# Bounds from the two-particle reduced Hamiltonian: 4 electrons in 5 orbitals of the cation C#C[CH+]C

The cation C₄H₅⁺ (SMILES C#C[CH+]C, with its heavy atoms numbered from the left). Bond lengths in Å: C2–C3 1.37; C3–C4 1.43; C3–H6 1.09. We keep 4 electrons in 5 localized RHF/6-31G orbitals, and freeze the other 24. Filled in the mean field: 1 = σ(C3–C4), 2 = σ(C3–H6). Empty: 3 = π*(C2–C3), 4 = σ*(C3–H6), 5 = σ*(C3–C4).

H = Σ h_pq E_pq + ½ Σ (pq|rs) (E_pq E_rs − δ_qr E_ps), where E_pq = a†_p↑ a_q↑ + a†_p↓ a_q↓. It is defined by these rounded integrals, in units of 5 millihartree, with h_pq = h_qp and (pq|rs) = (qp|rs) = (rs|pq). Any others are zero.
h11 = −529, h22 = −502, h33 = −382, h44 = −315, h55 = −300, h12 = −26, h14 = −8, h15 = −41, h24 = −42, h25 = −8, h45 = −9
(11|11) = 146, (11|22) = 86, (11|33) = 97, (11|44) = 83, (11|55) = 130, (22|22) = 140, (22|33) = 95, (22|44) = 129, (22|55) = 83, (33|33) = 108, (33|44) = 90, (33|55) = 93, (44|44) = 130, (44|55) = 80, (55|55) = 128
(12|12) = 4, (13|13) = 7, (14|14) = 4, (15|15) = 30, (23|23) = 8, (24|24) = 32, (25|25) = 4, (34|34) = 5, (35|35) = 6, (45|45) = 4
(11|12) = 1, (11|14) = −1, (11|15) = 4, (11|24) = 21, (11|25) = 5, (22|12) = 5, (22|14) = 5, (22|15) = 20, (22|24) = 3, (22|45) = 1, (33|12) = 2, (33|15) = 20, (33|24) = 22, (33|25) = 1, (33|45) = −2, (44|12) = 3, (44|14) = 4, (44|15) = 19, (44|24) = −5, (44|25) = −1, (44|45) = 1, (55|12) = 1, (55|14) = −1, (55|15) = −2, (55|24) = 20, (55|25) = 4, (55|45) = −1
(12|14) = 3, (12|15) = 2, (12|24) = 1, (12|25) = 3, (12|45) = 3, (13|23) = 4, (13|34) = 3, (13|35) = 6, (14|15) = 1, (14|24) = −1, (14|25) = 3, (14|45) = 3, (15|24) = 8, (15|25) = −2, (15|45) = −1, (23|34) = 5, (23|35) = 3, (24|25) = 1, (24|45) = −2, (25|45) = 3, (34|35) = 2

Proved bounds are rounded outwards, and the gaps between them come from the printed numbers. Means, estimates and other approximate numbers below are rounded one at a time, so a list of them can miss its exact total in the last digit, and one that shows as zero may just be small. The bounds and gains that are used to compare choices come from unrounded coefficients, so a proof with rounded ones can differ from them. Choices that are combined are tuned again together, so their gains do not simply add.

The aim is to bound the lowest energy E of 4 electrons from below, with a proof that diagonalizes only a two-particle matrix.

## A trial state

H is small enough to diagonalize numerically, so we use the ground state and its energy to choose a short trial state, allowing up to nine configurations and 36 determinants in all. For an upper bound, mix these configurations, where |↑↓0↑↓⟩ means a†_1↑ a†_2↓ a†_4↑ a†_5↓ acting on the vacuum, and so on:
φ1 = |22000⟩
φ2 = |20020⟩
φ3 = |02002⟩
φ4 = |↑↑0↓↓⟩ − 2|↑↓0↑↓⟩ + |↑↓0↓↑⟩ + |↓↑0↑↓⟩ − 2|↓↑0↓↑⟩ + |↓↓0↑↑⟩
φ5 = |20200⟩
φ6 = |02200⟩
The determinant |22000⟩ has the energy −2·529 − 2·502 + 146 + 140 + 4·86 − 2·4 = −1440. By the Slater–Condon rules, the lower triangle of ⟨φi|H + 1440|φj⟩ is
φ1: 0
φ2: 32, 352
φ3: 30, 0, 428
φ4: 48, 30, 30, 4944
φ5: 8, 5, 0, 0, 246
φ6: 7, 0, 6, 0, 4, 284
Take ψ = 100 φ1 − 9 φ2 − 7 φ3 − φ4 − 3 φ5 − 2 φ6. Then ⟨ψ|H + 1440|ψ⟩ = −57576 and ⟨ψ|ψ⟩ = 10155, so E ≤ −1440 − 57576/10155 ≤ −1445.66.

## Putting every pair in the lowest pair state

Each of N particles belongs to N − 1 pairs, so H is the sum over all pairs of M/(N − 1), where M = h(1) + h(2) + (N − 1) v(1, 2) is Coleman's reduced Hamiltonian for two particles, and v is the repulsion. If M's lowest eigenvalue is m, then M − m is a sum of projectors on pair states, each of which contributes the square of an operator that removes a pair. There are N(N − 1)/2 pairs, so E ≥ N m/2.

Write s12 for the singlet pair state of orbitals 1 and 2, t12 for their triplets, and so on. The diagonal of M is 2 h_pp + (N − 1)(pp|pp) for s_pp, and h_pp + h_qq + (N − 1)((pp|qq) ± (pq|pq)) for s_pq and t_pq. All eigenvalues below include the off-diagonal elements too, and were bounded in exact arithmetic.

With N = 4 electrons, the diagonal is
s11 −620, s12 −761, s13 −599, s14 −583, s15 −349, s22 −584, s23 −575, s24 −334, s25 −541, s33 −440, s34 −412, s35 −385, s44 −240, s45 −363, s55 −216
t12 −785, t13 −641, t14 −607, t15 −529, t23 −623, t24 −526, t25 −565, t34 −442, t35 −421, t45 −387
Its lowest singlet and triplet eigenvalues are at least −778.77 and −786.72, so E ≥ −2·786.72 = −1573.44.

The same can be done with the 6 holes. The completely filled state has the energy 252. Holes repel each other as electrons do, and their one-particle matrix is minus the Fock matrix of that state, h′_pq = −h_pq − Σ_r (2 (pq|rr) − (pr|rq)):
h′11 = −364, h′22 = −376, h′33 = −450, h′44 = −534, h′55 = −556, h′12 = 9, h′15 = −67, h′24 = −71, h′25 = −3, h′45 = 15

With N = 6 holes, the diagonal is
s11 2, s12 −290, s13 −294, s14 −463, s15 −120, s22 −52, s23 −311, s24 −105, s25 −497, s33 −360, s34 −509, s35 −511, s44 −418, s45 −670, s55 −472
t12 −330, t13 −364, t14 −503, t15 −420, t23 −391, t24 −425, t25 −537, t34 −559, t35 −571, t45 −710
Its lowest singlet and triplet eigenvalues are at least −692.82 and −713.09, so E ≥ 252 − 3·713.09 = −1887.27.

Electrons do better, so go on with electrons. The bound is still about 127.8 below the upper bound.

## Limits on how the pairs can be distributed

From now on let s12 and t12 also stand for the mean numbers of electron pairs in those states, and n1 for the mean number of electrons in orbital 1. Counting pairs gives 3 n1 = 2 s11 + Σ_q (s1q + t1q), over q ≠ 1. The bound lets all 6 pairs sit in one state, which fermions can't do. None of these quantities can be negative:
- 3 − Σ s, summed over all singlet states, which is half the excess of the total spin squared over its least value.
- 1 − n_p + s_pp, 2 − n_p − n_q + 2 s_pq and 6 − 3 n_p − 3 n_q + 2 t_pq, from squaring the operators that add a pair of electrons (the Q condition).
- n_p − 2 s_pp, n_p + s_pq − t_pq and 3 n_p − 3 s_pq − t_pq, from squaring the operators that flip a spin in p, or move a particle from p to q without or with a spin matrix (the G condition).
Subtracting any positive multiples of them from H only lowers it, and changes only the diagonal of M and a constant. Subtracting x s_pq or x t_pq lowers that element by 3x, and subtracting x n_p lowers each element by x for each of its particles in p.

Optimizing all 71 quantities together shows that they could raise the bound to about −1483.39 (computed, not proved), and we look for a short proof that comes close to that. We add a few quantities at a time, and stop when the rest would close little of the gap to the upper bound.

## Round 1

The bound so far would be reached by about these numbers of pairs, after sharing out any under 0.1 among the rest:
t12 = 6
They imply n ≈ (2.00, 2.00, 0.00, 0.00, 0.00), against (1.99, 1.98, 0.00, 0.02, 0.01) in ψ. By itself a quantity can help only if it is negative for these numbers, and it can be used most heavily if it is nearly zero in ψ. Each table has a selection of the quantities not yet subtracted. Of those that are clearly negative, it has up to seven that are most negative compared with their effect on M, and any with Σ s. Of those that are clearly positive, it has the one that is smallest in ψ. The last column is what each quantity would add alone, with the best multiples (computed, not proved).

| quantity | for these numbers | in ψ | gain |
| --- | --- | --- | --- |
| 3 − Σ s | 3.00 | 0.00 | 0.0 |
| 1 − n1 + s11 | −1.00 | 0.01 | 41.4 |
| 1 − n2 + s22 | −1.00 | 0.01 | 69.9 |
| 2 − n1 − n2 + 2 s12 | −2.00 | 0.00 | 2.8 |
| n1 + s12 − t12 | −4.00 | 0.02 | 5.5 |
| n2 + s12 − t12 | −4.00 | 0.01 | 5.5 |

Optimizing these together, and leaving out those that add little, leads us to subtract
9.9(3 − Σ s) + 34.7(1 − n1 + s11) + 83.2(1 − n2 + s22)

This leaves the constant 147.6 to pay, and the diagonal of M becomes
s11 −625, s12 −613.4, s13 −534.6, s14 −518.6, s15 −284.6, s22 −637.5, s23 −462.1, s24 −221.1, s25 −428.1, s33 −410.3, s34 −382.3, s35 −355.3, s44 −210.3, s45 −333.3, s55 −186.3
t12 −667.1, t13 −606.3, t14 −572.3, t15 −494.3, t23 −539.8, t24 −442.8, t25 −481.8, t34 −442, t35 −421, t45 −387
Its lowest singlet and triplet eigenvalues are at least −669.65 and −669.65, so E ≥ −2·669.65 − 147.6 = −1486.9.

## Where the slack is

As we saw, all the quantities together give about −1483.39. They only change the diagonal of M. The full D, Q and G conditions, whose squares also mix different orbitals, would give about −1446.25 with the same limit on the spin (both computed, not proved).

The lower bound is at most 41.24 below the upper bound. Evaluating each nonnegative part in ψ shows where that slack lies.

| part | slack |
| --- | --- |
| 9.9(3 − Σ s) | 0.00 |
| 34.7(1 − n1 + s11) | 0.18 |
| 83.2(1 − n2 + s22) | 0.74 |
| the pairs above the lowest eigenvalue of M | 40.31 |
| rounding of the total and of the rows above | 0.01 |

## Result

So −1486.90 ≤ E ≤ −1445.66 is proved for this Hamiltonian. The window is 41.24 wide (about 206 millihartree). Diagonalizing in floating point gives E ≈ −1445.94, which isn't part of the proof.

# The same method for 4 electrons in 5 orbitals of the cation C#C[CH+]C with its C3–H6 bond stretched to 1.70 Å

The cation C₄H₅⁺ (SMILES C#C[CH+]C, with its heavy atoms numbered from the left), with its C3–H6 bond stretched from 1.09 to 1.70 Å. Bond lengths in Å: C2–C3 1.37; C3–C4 1.43. We keep 4 electrons in 5 localized RHF/6-31G orbitals, and freeze the other 24. Filled in the mean field: 1 = σ(C3–C4), 2 = σ(C3–H6). Empty: 3 = π*(C2–C3), 4 = σ*(C3–H6), 5 = σ*(C3–C4).

H = Σ h_pq E_pq + ½ Σ (pq|rs) (E_pq E_rs − δ_qr E_ps), where E_pq = a†_p↑ a_q↑ + a†_p↓ a_q↓. It is defined by these rounded integrals, in units of 5 millihartree, with h_pq = h_qp and (pq|rs) = (qp|rs) = (rs|pq). Any others are zero.
h11 = −513, h22 = −412, h33 = −361, h44 = −322, h55 = −283, h12 = −22, h14 = −3, h15 = −35, h24 = −53, h25 = −8, h45 = −8
(11|11) = 146, (11|22) = 77, (11|33) = 98, (11|44) = 71, (11|55) = 130, (22|22) = 108, (22|33) = 84, (22|44) = 103, (22|55) = 74, (33|33) = 109, (33|44) = 77, (33|55) = 93, (44|44) = 111, (44|55) = 69, (55|55) = 128
(12|12) = 4, (13|13) = 7, (14|14) = 3, (15|15) = 30, (23|23) = 6, (24|24) = 32, (25|25) = 3, (34|34) = 4, (35|35) = 6, (45|45) = 3
(11|12) = 2, (11|14) = −4, (11|15) = 5, (11|24) = 24, (11|25) = 6, (22|12) = 5, (22|14) = 5, (22|15) = 16, (22|24) = 8, (33|12) = 3, (33|15) = 20, (33|24) = 26, (33|25) = 1, (33|45) = −2, (44|12) = 3, (44|14) = 4, (44|15) = 15, (44|24) = −6, (44|25) = −1, (55|12) = 1, (55|14) = −4, (55|15) = −2, (55|24) = 23, (55|25) = 4
(12|14) = 3, (12|15) = 3, (12|24) = 3, (12|25) = 3, (12|45) = 3, (13|23) = 4, (13|34) = 2, (13|35) = 6, (14|15) = 1, (14|24) = −1, (14|25) = 2, (14|45) = 3, (15|24) = 9, (15|25) = −2, (15|45) = −2, (23|34) = 5, (23|35) = 3, (24|25) = 1, (24|45) = −1, (25|45) = 3, (34|35) = 2

The aim is to bound the lowest energy E of 4 electrons from below, with a proof that diagonalizes only a two-particle matrix.

## A trial state

H is small enough to diagonalize numerically, so we use the ground state and its energy to choose a short trial state, allowing up to nine configurations and 36 determinants in all. For an upper bound, mix these configurations, where |↑↓200⟩ means a†_1↑ a†_2↓ a†_3↑ a†_3↓ acting on the vacuum, and so on:
φ1 = |22000⟩
φ2 = |20020⟩
φ3 = |02002⟩
φ4 = |↑↑0↓↓⟩ − 2|↑↓0↑↓⟩ + |↑↓0↓↑⟩ + |↓↑0↑↓⟩ − 2|↓↑0↓↑⟩ + |↓↓0↑↑⟩
φ5 = |↑↓200⟩ − |↓↑200⟩
φ6 = |2↑0↓0⟩ − |2↓0↑0⟩
φ7 = |02200⟩
φ8 = |00022⟩
The determinant |22000⟩ has the energy −2·513 − 2·412 + 146 + 108 + 4·77 − 2·4 = −1296. By the Slater–Condon rules, the lower triangle of ⟨φi|H + 1296|φj⟩ is
φ1: 0
φ2: 32, 161
φ3: 30, 0, 432
φ4: 54, 36, 36, 3822
φ5: −8, 0, 0, −12, 380
φ6: 0, −28, 0, −12, −4, 212
φ7: 7, 0, 6, 0, −30, 0, 291
φ8: 0, 30, 32, 54, 0, 0, 0, 595
Take ψ = 100 φ1 − 19 φ2 − 7 φ3 − φ4 + 2 φ5 − 2 φ6 − 2 φ7 + φ8. Then ⟨ψ|H + 1296|ψ⟩ = −94674 and ⟨ψ|ψ⟩ = 10443, so E ≤ −1296 − 94674/10443 ≤ −1305.06.

## Putting every pair in the lowest pair state

All eigenvalues below include the off-diagonal elements too, and were bounded in exact arithmetic.

With N = 4 electrons, the diagonal is
s11 −588, s12 −682, s13 −559, s14 −613, s15 −316, s22 −500, s23 −503, s24 −329, s25 −464, s33 −395, s34 −440, s35 −347, s44 −311, s45 −389, s55 −182
t12 −706, t13 −601, t14 −631, t15 −496, t23 −539, t24 −521, t25 −482, t34 −464, t35 −383, t45 −407
Its lowest singlet and triplet eigenvalues are at least −700.98 and −708.76, so E ≥ −2·708.76 = −1417.52.

The same can be done with the 6 holes. The completely filled state has the energy 128. Holes repel each other as electrons do, and their one-particle matrix is minus the Fock matrix of that state, h′_pq = −h_pq − Σ_r (2 (pq|rr) − (pr|rq)):
h′11 = −341, h′22 = −327, h′33 = −429, h′44 = −387, h′55 = −535, h′12 = 2, h′14 = 4, h′15 = −58, h′24 = −84, h′25 = −3, h′45 = 16

With N = 6 holes, the diagonal is
s11 48, s12 −263, s13 −245, s14 −358, s15 −76, s22 −114, s23 −306, s24 −39, s25 −477, s33 −313, s34 −411, s35 −469, s44 −219, s45 −562, s55 −430
t12 −303, t13 −315, t14 −388, t15 −376, t23 −366, t24 −359, t25 −507, t34 −451, t35 −529, t45 −592
Its lowest singlet and triplet eigenvalues are at least −591.26 and −599.08, so E ≥ 128 − 3·599.08 = −1669.24.

Electrons do better, so go on with electrons. The bound is still about 112.5 below the upper bound.

## Limits on how the pairs can be distributed

From now on let s12 and t12 also stand for the mean numbers of electron pairs in those states, and n1 for the mean number of electrons in orbital 1. Counting pairs gives 3 n1 = 2 s11 + Σ_q (s1q + t1q), over q ≠ 1. None of these quantities can be negative:
- 3 − Σ s, summed over all singlet states, which is half the excess of the total spin squared over its least value.
- 1 − n_p + s_pp, 2 − n_p − n_q + 2 s_pq and 6 − 3 n_p − 3 n_q + 2 t_pq, from squaring the operators that add a pair of electrons (the Q condition).
- n_p − 2 s_pp, n_p + s_pq − t_pq and 3 n_p − 3 s_pq − t_pq, from squaring the operators that flip a spin in p, or move a particle from p to q without or with a spin matrix (the G condition).
Subtracting x s_pq or x t_pq lowers that element by 3x, and subtracting x n_p lowers each element by x for each of its particles in p.

Optimizing all 71 quantities together shows that they could raise the bound to about −1339.26 (computed, not proved), and we look for a short proof that comes close to that.

## Round 1

The bound so far would be reached by about these numbers of pairs, after sharing out any under 0.1 among the rest:
t12 = 6
They imply n ≈ (2.00, 2.00, 0.00, 0.00, 0.00), against (1.99, 1.93, 0.00, 0.07, 0.01) in ψ. The last column is what each quantity would add alone, with the best multiples (computed, not proved).

| quantity | for these numbers | in ψ | gain |
| --- | --- | --- | --- |
| 3 − Σ s | 3.00 | 0.00 | 0.0 |
| 1 − n1 + s11 | −1.00 | 0.01 | 34.2 |
| 1 − n2 + s22 | −1.00 | 0.03 | 52.6 |
| 2 − n1 − n2 + 2 s12 | −2.00 | 0.00 | 2.8 |
| n1 + s12 − t12 | −4.00 | 0.07 | 5.4 |
| n2 + s12 − t12 | −4.00 | 0.01 | 5.5 |

Optimizing these together, and leaving out those that add little, leads us to subtract
9.8(1 − n1 + s11) + 65.4(1 − n2 + s22)

This leaves the constant 75.2 to pay, and the diagonal of M becomes
s11 −597.8, s12 −606.8, s13 −549.2, s14 −603.2, s15 −306.2, s22 −565.4, s23 −437.6, s24 −263.6, s25 −398.6, s33 −395, s34 −440, s35 −347, s44 −311, s45 −389, s55 −182
t12 −630.8, t13 −591.2, t14 −621.2, t15 −486.2, t23 −473.6, t24 −455.6, t25 −416.6, t34 −464, t35 −383, t45 −407
Its lowest singlet and triplet eigenvalues are at least −640.78 and −638.93, so E ≥ −2·640.78 − 75.2 = −1356.76.

## Round 2

The bound so far would be reached by about these numbers of pairs, after sharing out any under 0.1 among the rest:
s11 = 1.34, s12 = 3.28, s14 = 1.15, s22 = 0.23
They imply n ≈ (2.37, 1.25, 0.00, 0.38, 0.00).

| quantity | for these numbers | in ψ | gain |
| --- | --- | --- | --- |
| 3 − Σ s | −3.00 | 0.00 | 1.8 |
| 6 − 3 n1 − 3 n2 + 2 t12 | −4.85 | 0.00 | 1.9 |
| 3 n1 − 3 s12 − t12 | −2.73 | 0.21 | 1.0 |
| 3 n2 − 3 s12 − t12 | −6.10 | 0.03 | 2.5 |
| 6 − 3 n1 − 3 n3 + 2 t13 | −1.11 | 0.03 | 5.9 |
| 6 − 3 n1 − 3 n4 + 2 t14 | −2.26 | 0.04 | 2.4 |
| n4 + s14 − t14 | 1.53 | 0.00 | 0.0 |
| 3 n4 − 3 s14 − t14 | −2.30 | 0.00 | 2.5 |

Optimizing these together with the ones subtracted earlier, and leaving out those that add little, leads us to subtract, in all,
53.5(1 − n1 + s11) + 25.5(1 − n2 + s22) + 1.1(3 n2 − 3 s12 − t12) + 13.2(6 − 3 n1 − 3 n3 + 2 t13) + 6.2(6 − 3 n1 − 3 n4 + 2 t14)

This leaves the constant 195.4 to pay, and the diagonal of M becomes
s11 −525.1, s12 −538.2, s13 −407.7, s14 −482.7, s15 −204.3, s22 −532.1, s23 −441.2, s24 −288.2, s25 −441.8, s33 −315.8, s34 −381.8, s35 −307.4, s44 −273.8, s45 −370.4, s55 −182
t12 −568.8, t13 −528.9, t14 −537.9, t15 −384.3, t23 −477.2, t24 −480.2, t25 −459.8, t34 −405.8, t35 −343.4, t45 −388.4
Its lowest singlet and triplet eigenvalues are at least −573.96 and −573.99, so E ≥ −2·573.99 − 195.4 = −1343.38.

## Where the slack is

As we saw, all the quantities together give about −1339.26. They only change the diagonal of M. The full D, Q and G conditions, whose squares also mix different orbitals, would give about −1305.80 with the same limit on the spin (both computed, not proved).

The lower bound is at most 38.32 below the upper bound.

| part | slack |
| --- | --- |
| 53.5(1 − n1 + s11) | 0.28 |
| 25.5(1 − n2 + s22) | 0.88 |
| 1.1(3 n2 − 3 s12 − t12) | 0.03 |
| 13.2(6 − 3 n1 − 3 n3 + 2 t13) | 0.42 |
| 6.2(6 − 3 n1 − 3 n4 + 2 t14) | 0.22 |
| the pairs above the lowest eigenvalue of M | 36.48 |
| rounding of the total and of the rows above | 0.01 |

## Result

So −1343.38 ≤ E ≤ −1305.06 is proved for this Hamiltonian. The window is 38.32 wide (about 192 millihartree). Diagonalizing in floating point gives E ≈ −1305.43, which isn't part of the proof.

# The same method for 4 electrons in 5 orbitals of the cation C#C[CH+]C with its C3–H6 bond stretched to 2.40 Å

The cation C₄H₅⁺ (SMILES C#C[CH+]C, with its heavy atoms numbered from the left), with its C3–H6 bond stretched from 1.09 to 2.40 Å. Bond lengths in Å: C3–C4 1.43. We keep 4 electrons in 5 localized RHF/6-31G orbitals, and freeze the other 24. Filled in the mean field: 1 = σ(C3–C4), 2 = σ(C3–H6). Empty: 3 = p(C3), 4 = σ*(C3–H6), 5 = σ*(C3–C4).

H = Σ h_pq E_pq + ½ Σ (pq|rs) (E_pq E_rs − δ_qr E_ps), where E_pq = a†_p↑ a_q↑ + a†_p↓ a_q↓. It is defined by these rounded integrals, in units of 5 millihartree, with h_pq = h_qp and (pq|rs) = (qp|rs) = (rs|pq). Any others are zero.
h11 = −502, h22 = −371, h33 = −353, h44 = −295, h55 = −275, h12 = −27, h14 = 5, h15 = −32, h24 = −62, h25 = −10, h45 = −6
(11|11) = 145, (11|22) = 74, (11|33) = 98, (11|44) = 60, (11|55) = 130, (22|22) = 94, (22|33) = 81, (22|44) = 84, (22|55) = 71, (33|33) = 110, (33|44) = 64, (33|55) = 94, (44|44) = 97, (44|55) = 58, (55|55) = 128
(12|12) = 4, (13|13) = 7, (14|14) = 3, (15|15) = 30, (23|23) = 7, (24|24) = 31, (25|25) = 3, (34|34) = 3, (35|35) = 6, (45|45) = 3
(11|12) = 5, (11|14) = −7, (11|15) = 5, (11|24) = 25, (11|25) = 6, (11|45) = 1, (22|12) = 5, (22|14) = 3, (22|15) = 15, (22|24) = 14, (22|25) = 1, (33|12) = 5, (33|14) = −3, (33|15) = 21, (33|24) = 28, (33|25) = 2, (33|45) = −2, (44|12) = 1, (44|14) = 5, (44|15) = 11, (44|24) = −9, (55|12) = 4, (55|14) = −6, (55|15) = −2, (55|24) = 24, (55|25) = 5, (55|45) = 1
(12|14) = 2, (12|15) = 3, (12|24) = 4, (12|25) = 3, (12|45) = 2, (13|23) = 4, (13|34) = 2, (13|35) = 6, (14|15) = 1, (14|24) = −2, (14|25) = 2, (14|45) = 2, (15|24) = 9, (15|45) = −3, (23|34) = 4, (23|35) = 3, (24|25) = 1, (24|45) = −1, (25|45) = 2, (34|35) = 1

The aim is to bound the lowest energy E of 4 electrons from below, with a proof that diagonalizes only a two-particle matrix.

## A trial state

H is small enough to diagonalize numerically, so we use the ground state and its energy to choose a short trial state, allowing up to nine configurations and 36 determinants in all. For an upper bound, mix these configurations, where |2↑0↓0⟩ means a†_1↑ a†_1↓ a†_2↑ a†_4↓ acting on the vacuum, and so on:
φ1 = |22000⟩
φ2 = |20020⟩
φ3 = |02002⟩
φ4 = |2↑0↓0⟩ − |2↓0↑0⟩
φ5 = |↑↓020⟩ − |↓↑020⟩
φ6 = |↑↑0↓↓⟩ − 2|↑↓0↑↓⟩ + |↑↓0↓↑⟩ + |↓↑0↑↓⟩ − 2|↓↑0↓↑⟩ + |↓↓0↑↑⟩
φ7 = |00022⟩
φ8 = |20200⟩
φ9 = |02200⟩
The determinant |22000⟩ has the energy −2·502 − 2·371 + 145 + 94 + 4·74 − 2·4 = −1219. By the Slater–Condon rules, the lower triangle of ⟨φi|H + 1219|φj⟩ is
φ1: 0
φ2: 31, 101
φ3: 30, 0, 427
φ4: 0, −46, 0, 140
φ5: 4, −36, 0, 4, 370
φ6: 54, 42, 42, −24, 36, 3372
φ7: 0, 30, 31, 0, 0, 54, 530
φ8: 7, 3, 0, 8, 0, 0, 0, 142
φ9: 7, 0, 6, 0, 0, 0, 0, 4, 285
Take ψ = 100 φ1 − 32 φ2 − 7 φ3 − 9 φ4 − 4 φ5 − φ6 + 2 φ7 − 3 φ8 − 2 φ9. Then ⟨ψ|H + 1219|ψ⟩ = −147875 and ⟨ψ|ψ⟩ = 11296, so E ≤ −1219 − 147875/11296 ≤ −1232.09.

## Putting every pair in the lowest pair state

All eigenvalues below include the off-diagonal elements too, and were bounded in exact arithmetic.

With N = 4 electrons, the diagonal is
s11 −569, s12 −639, s13 −540, s14 −608, s15 −297, s22 −460, s23 −460, s24 −321, s25 −424, s33 −376, s34 −447, s35 −328, s44 −299, s45 −387, s55 −166
t12 −663, t13 −582, t14 −626, t15 −477, t23 −502, t24 −507, t25 −442, t34 −465, t35 −364, t45 −405
Its lowest singlet and triplet eigenvalues are at least −659.41 and −666.09, so E ≥ −2·666.09 = −1332.18.

The same can be done with the 6 holes. The completely filled state has the energy 44. Holes repel each other as electrons do, and their one-particle matrix is minus the Fock matrix of that state, h′_pq = −h_pq − Σ_r (2 (pq|rr) − (pr|rq)):
h′11 = −323, h′22 = −298, h′33 = −408, h′44 = −294, h′55 = −517, h′12 = −1, h′14 = 12, h′15 = −54, h′24 = −89, h′25 = −7, h′45 = 10

With N = 6 holes, the diagonal is
s11 79, s12 −231, s13 −206, s14 −302, s15 −40, s22 −126, s23 −266, s24 −17, s25 −445, s33 −266, s34 −367, s35 −425, s44 −103, s45 −506, s55 −394
t12 −271, t13 −276, t14 −332, t15 −340, t23 −336, t24 −327, t25 −475, t34 −397, t35 −485, t45 −536
Its lowest singlet and triplet eigenvalues are at least −537.33 and −548.81, so E ≥ 44 − 3·548.81 = −1602.43.

Electrons do better, so go on with electrons. The bound is still about 100.1 below the upper bound.

## Limits on how the pairs can be distributed

From now on let s12 and t12 also stand for the mean numbers of electron pairs in those states, and n1 for the mean number of electrons in orbital 1. Counting pairs gives 3 n1 = 2 s11 + Σ_q (s1q + t1q), over q ≠ 1. None of these quantities can be negative:
- 3 − Σ s, summed over all singlet states, which is half the excess of the total spin squared over its least value.
- 1 − n_p + s_pp, 2 − n_p − n_q + 2 s_pq and 6 − 3 n_p − 3 n_q + 2 t_pq, from squaring the operators that add a pair of electrons (the Q condition).
- n_p − 2 s_pp, n_p + s_pq − t_pq and 3 n_p − 3 s_pq − t_pq, from squaring the operators that flip a spin in p, or move a particle from p to q without or with a spin matrix (the G condition).
Subtracting x s_pq or x t_pq lowers that element by 3x, and subtracting x n_p lowers each element by x for each of its particles in p.

Optimizing all 71 quantities together shows that they could raise the bound to about −1269.06 (computed, not proved), and we look for a short proof that comes close to that.

## Round 1

The bound so far would be reached by about these numbers of pairs, after sharing out any under 0.1 among the rest:
t12 = 5.79, t14 = 0.21
They imply n ≈ (2.00, 1.93, 0.00, 0.07, 0.00), against (1.99, 1.80, 0.00, 0.20, 0.01) in ψ. The last column is what each quantity would add alone, with the best multiples (computed, not proved).

| quantity | for these numbers | in ψ | gain |
| --- | --- | --- | --- |
| 3 − Σ s | 3.00 | 0.00 | 0.0 |
| 1 − n1 + s11 | −1.00 | 0.01 | 26.6 |
| 1 − n2 + s22 | −0.93 | 0.09 | 22.9 |
| 2 − n1 − n2 + 2 s12 | −1.93 | 0.01 | 2.4 |
| n1 + s12 − t12 | −3.79 | 0.20 | 4.6 |
| n2 + s12 − t12 | −3.86 | 0.02 | 4.8 |
| 2 − n1 − n4 + 2 s14 | −0.07 | 0.01 | 0.3 |
| n4 + s14 − t14 | −0.14 | 0.00 | 0.6 |

Optimizing these together, and leaving out those that add little, leads us to subtract
15.8(1 − n1 + s11) + 25.7(1 − n2 + s22)

This leaves the constant 41.5 to pay, and the diagonal of M becomes
s11 −584.8, s12 −597.5, s13 −524.2, s14 −592.2, s15 −281.2, s22 −485.7, s23 −434.3, s24 −295.3, s25 −398.3, s33 −376, s34 −447, s35 −328, s44 −299, s45 −387, s55 −166
t12 −621.5, t13 −566.2, t14 −610.2, t15 −461.2, t23 −476.3, t24 −481.3, t25 −416.3, t34 −465, t35 −364, t45 −405
Its lowest singlet and triplet eigenvalues are at least −627.42 and −627.43, so E ≥ −2·627.43 − 41.5 = −1296.36.

## Round 2

The bound so far would be reached by about these numbers of pairs, after sharing out any under 0.1 among the rest:
s11 = 1.46, s12 = 0.2, s14 = 0.61, t12 = 2.83, t14 = 0.9
They imply n ≈ (2.49, 1.01, 0.00, 0.50, 0.00).

| quantity | for these numbers | in ψ | gain |
| --- | --- | --- | --- |
| 3 − Σ s | 0.73 | 0.00 | 0.0 |
| 2 − n1 − n2 + 2 s12 | −1.10 | 0.01 | 0.4 |
| n2 + s12 − t12 | −1.62 | 0.02 | 0.6 |
| 2 − n1 − n3 + 2 s13 | −0.49 | 0.01 | 8.0 |
| 6 − 3 n1 − 3 n3 + 2 t13 | −1.46 | 0.04 | 13.1 |
| 6 − 3 n1 − 3 n4 + 2 t14 | −1.17 | 0.03 | 0.9 |
| 3 n4 − 3 s14 − t14 | −1.22 | 0.01 | 1.1 |
| 6 − 3 n1 − 3 n5 + 2 t15 | −1.46 | 0.01 | 15.7 |

Optimizing these together with the ones subtracted earlier, and leaving out those that add little, leads us to subtract, in all,
4.7(3 − Σ s) + 61.1(1 − n1 + s11) + 18.2(1 − n2 + s22) + 21.5(6 − 3 n1 − 3 n5 + 2 t15)

This leaves the constant 222.4 to pay, and the diagonal of M becomes
s11 −487, s12 −481.1, s13 −400.3, s14 −468.3, s15 −92.8, s22 −464.1, s23 −427.7, s24 −288.7, s25 −327.2, s33 −361.9, s34 −432.9, s35 −249.4, s44 −284.9, s45 −308.4, s55 −22.9
t12 −519.2, t13 −456.4, t14 −500.4, t15 −415.9, t23 −483.8, t24 −488.8, t25 −359.3, t34 −465, t35 −299.5, t45 −340.5
Its lowest singlet and triplet eigenvalues are at least −525.28 and −525.29, so E ≥ −2·525.29 − 222.4 = −1272.98.

## Where the slack is

As we saw, all the quantities together give about −1269.06. They only change the diagonal of M. The full D, Q and G conditions, whose squares also mix different orbitals, would give about −1232.87 with the same limit on the spin (both computed, not proved).

The lower bound is at most 40.89 below the upper bound.

| part | slack |
| --- | --- |
| 4.7(3 − Σ s) | 0.00 |
| 61.1(1 − n1 + s11) | 0.31 |
| 18.2(1 − n2 + s22) | 1.67 |
| 21.5(6 − 3 n1 − 3 n5 + 2 t15) | 0.24 |
| the pairs above the lowest eigenvalue of M | 38.67 |

## Result

So −1272.98 ≤ E ≤ −1232.09 is proved for this Hamiltonian. The window is 40.89 wide (about 204 millihartree). Diagonalizing in floating point gives E ≈ −1232.43, which isn't part of the proof.